Eleven impenetrable particles of unequal masses

Point particles of masses 3, 3, 3, 6, 6, 3, 6, 3, 4, 3 and 6 keep that order in a hard box of length 1. H = −Σ(1/mᵢ)∂ᵢ², and ψ vanishes at every contact, so this is a billiard in an 11-simplex. Bound its ground energy E, in units of π².

Bounds are rounded outwards (lower ones down, upper ones up). Percentages come from the printed bounds.

Equal masses m are free fermions with E = 506/m, and adding mass lowers E, so 253/3 ≤ E ≤ 506/3.

Let s₀, …, s₁₁ be the gaps. Their product φ is positive, and its local energy Hφ/φ, whose minimum is a lower bound (Barta), is 2/(3s₀s₁) + 2/(3s₁s₂) + 2/(3s₂s₃) + 1/(3s₃s₄) + 1/(3s₄s₅) + 2/(3s₅s₆) + 1/(3s₆s₇) + 2/(3s₇s₈) + 1/(2s₈s₉) + 2/(3s₉s₁₀) + 1/(3s₁₀s₁₁). Apply AM–GM with the weights (8, 5, 7, 4, 4, 7, 4, 7, 5, 6, 6)/63. The resulting monomial is least at s = (8, 13, 12, 11, 8, 11, 11, 11, 12, 11, 12, 6)/126, so π²E ≥ 8×63³/(6⁶·8¹⁶·11⁵⁵·12³⁶·13¹³·15⁵·18⁶·20⁵·21²¹·24²⁰·36⁶)^(1/63), or E ≥ 80.23.

Dropping the kinetic energy of every (k + 1)-th particle turns it into a wall that may stand anywhere. A block between walls costs e/length², and by Hölder the blocks together cost at least (Σ∛e)³. Unequal blocks are triangles and tetrahedra, certified by finite elements. Their e and all cube roots are rounded down.

k | frozen particles | blocks' masses and e | cost
1 | 1, 3, 5, 7, 9, 11 | (3) 1/3; (6) 1/6; (3) 1/3; (3) 1/3; (3) 1/3 | (0.693 + 0.550 + 0.693 + 0.693 + 0.693)³ ≥ 36.66
1 | 2, 4, 6, 8, 10 | (3) 1/3; (3) 1/3; (6) 1/6; (6) 1/6; (4) 1/4; (6) 1/6 | (0.693 + 0.693 + 0.550 + 0.550 + 0.629 + 0.550)³ ≥ 49.22
2 | 1, 4, 7, 10 | (3, 3) 5/3; (6, 3) 1.214; (3, 4) 1.450; (6) 1/6 | (1.185 + 1.066 + 1.131 + 0.550)³ ≥ 60.79
2 | 2, 5, 8, 11 | (3) 1/3; (3, 6) 1.214; (3, 6) 1.214; (4, 3) 1.450 | (0.693 + 1.066 + 1.066 + 1.131)³ ≥ 61.91
2 | 3, 6, 9 | (3, 3) 5/3; (6, 6) 5/6; (6, 3) 1.214; (3, 6) 1.214 | (1.185 + 0.941 + 1.066 + 1.066)³ ≥ 77.19
3 | 1, 5, 9 | (3, 3, 6) 3.752; (3, 6, 3) 3.907; (3, 6) 1.214 | (1.553 + 1.575 + 1.066)³ ≥ 73.77
3 | 2, 6, 10 | (3) 1/3; (3, 6, 6) 3.054; (6, 3, 4) 3.381; (6) 1/6 | (0.693 + 1.450 + 1.500 + 0.550)³ ≥ 73.71
3 | 3, 7, 11 | (3, 3) 5/3; (6, 6, 3) 3.054; (3, 4, 3) 4.304 | (1.185 + 1.450 + 1.626)³ ≥ 77.36
3 | 4, 8 | (3, 3, 3) 14/3; (6, 3, 6) 2.964; (4, 3, 6) 3.381 | (1.671 + 1.436 + 1.500)³ ≥ 97.78

Each particle moves in k of its k + 1 rows, so E ≥ 36.66 + 49.22 ≥ 85.88, E ≥ (60.79 + 61.91 + 77.19)/2 ≥ 99.94 and E ≥ (73.77 + 73.71 + 77.36 + 97.78)/3 ≥ 107.5. From above, try Πsᵃ, with a power a for each gap.

gap | adjacent Σ1/m | a | Σ(1/m)/(2a − 1) | mean s
s₀ | 1/3 | 5/4 | 2/9 | 3.5/46 = 0.076
s₁ | 1/3 + 1/3 = 2/3 | 3/2 | 1/3 | 4/46 = 0.087
s₂ | 1/3 + 1/3 = 2/3 | 3/2 | 1/3 | 4/46 = 0.087
s₃ | 1/3 + 1/6 = 1/2 | 3/2 | 1/4 | 4/46 = 0.087
s₄ | 1/6 + 1/6 = 1/3 | 5/4 | 2/9 | 3.5/46 = 0.076
s₅ | 1/6 + 1/3 = 1/2 | 3/2 | 1/4 | 4/46 = 0.087
s₆ | 1/3 + 1/6 = 1/2 | 3/2 | 1/4 | 4/46 = 0.087
s₇ | 1/6 + 1/3 = 1/2 | 3/2 | 1/4 | 4/46 = 0.087
s₈ | 1/3 + 1/4 = 7/12 | 3/2 | 7/24 | 4/46 = 0.087
s₉ | 1/4 + 1/3 = 7/12 | 3/2 | 7/24 | 4/46 = 0.087
s₁₀ | 1/3 + 1/6 = 1/2 | 3/2 | 1/4 | 4/46 = 0.087
s₁₁ | 1/6 | 1 | 1/6 | 3/46 = 0.065

With Σ(2a + 1) = 46 and the fourth column's sum, Dirichlet's integral gives π²E ≤ 45×44×(28/9)/4. A polynomial factor improves on it:

degree | terms | E ≤ | excess over 107.5 | time
0 | 1 | 156.1 | 45% | 10 ms
1 | 12 | 155.0 | 44% | 10 ms
2 | 78 | 143.5 | 33% | 20 ms
3 | 364 | 140.7 | 31% | 0.4 s

So 107.5 ≤ E ≤ 140.7, where the lower bound is that of k = 3. The last trial state has the mean gaps (0.074, 0.093, 0.094, 0.086, 0.075, 0.085, 0.085, 0.085, 0.089, 0.089, 0.085, 0.060).